Casimir inequalities for the spin-(1, ½, ½) Heisenberg period-three chain

Each cell n ∈ ℤ has spins aₙ, bₙ and cₙ of lengths 1, ½ and ½ (ħ = 1), and

H = Σₙ [4 aₙ·bₙ − 2 bₙ·cₙ + cₙ·aₙ₊₁].

Bound the ground-state energy per cell, e, in exact rationals by adding angular momenta.

Bounds and percentage ranges are rounded outwards (lower ends down, upper ends up). The gap and percentages come from the printed bounds.

Averaged over n, let x = ⟨aₙ·bₙ⟩, y = ⟨bₙ·cₙ⟩ and z = ⟨cₙ·aₙ₊₁⟩, so that e = 4x − 2y + z. A block here is two groups of spins, with one coupling inside each and one between them. The pairs in a group of total length A add up to [A(A + 1) − Σs(s + 1)]/2, and groups of lengths A ≥ B have a scalar product in [−B(A + 1), AB]. A block's lowest level is a linear inequality on the means, and a linear program combines these.

Single bonds give x ≥ −1, y ≤ 1/4 and z ≥ −1, so e ≥ −4 − 1/2 − 1 = −11/2 = −5.5. Such blocks of three, four, five or six gain nothing in x, y and z alone.

All two-group blocks of up to six among seven consecutive spins (ordered a₁, b₁, c₁, a₂, …), with 18 unknowns, stay at −11/2.

From above, take products of blocks in which two groups at full length are coupled to their least total spin. The projection theorem gives the moments, and a bond between blocks has their product. Periods of 1, 2 and 3 cells were searched.
- Single spins, repeated every cell: point a₁ up and b₁, c₁ down. Then x = −1/2, y = 1/4 and z = −1/2, so e ≤ −3.
- Pairs, repeated every cell: couple a₁ with b₁ to total spin ½, pointing up, so that ⟨a₁·b₁⟩ = −1, ⟨aᶻ₁⟩ = 2/3 and ⟨bᶻ₁⟩ = −1/6; point c₁ down. Then x = −1, y = 1/12 and z = −1/3, so e ≤ −9/2 = −4.5.
- Up to five spins, repeated every cell: couple c₁ + b₂ (spin 1) with a₂ to a singlet, so that, for example, ⟨c₁·a₂⟩ = −1. Then x = −1, y = 0 and z = −1, so e ≤ −5.

Numerically, weighted clusters of 11 spins certify e ≥ −5.1154 (0.5 s for the best cluster tried), and a matrix-product state of bond dimension 32 certifies e ≤ −5.1141 (0.8 s). The gap between the rational bounds −11/2 and −5 is 0.500, about 9.8% of |e| ≈ 5.1141. By the numerical bounds, the rational lower bound's own error is 76 to 78% of that gap.

The matrix-product state has x = −0.9861, y = 0.1051 and z = −0.9594 (uncertified). Its excess over −11/2 is the sum of each inequality's slack times its multiplier:

inequality | slack | multiplier | product
x ≥ −1 | 0.0139 | 4 | 0.0556
y ≤ 1/4 | 0.1449 | 2 | 0.2898
z ≥ −1 | 0.0406 | 1 | 0.0406

These products, from the rounded means, add up to 0.3860.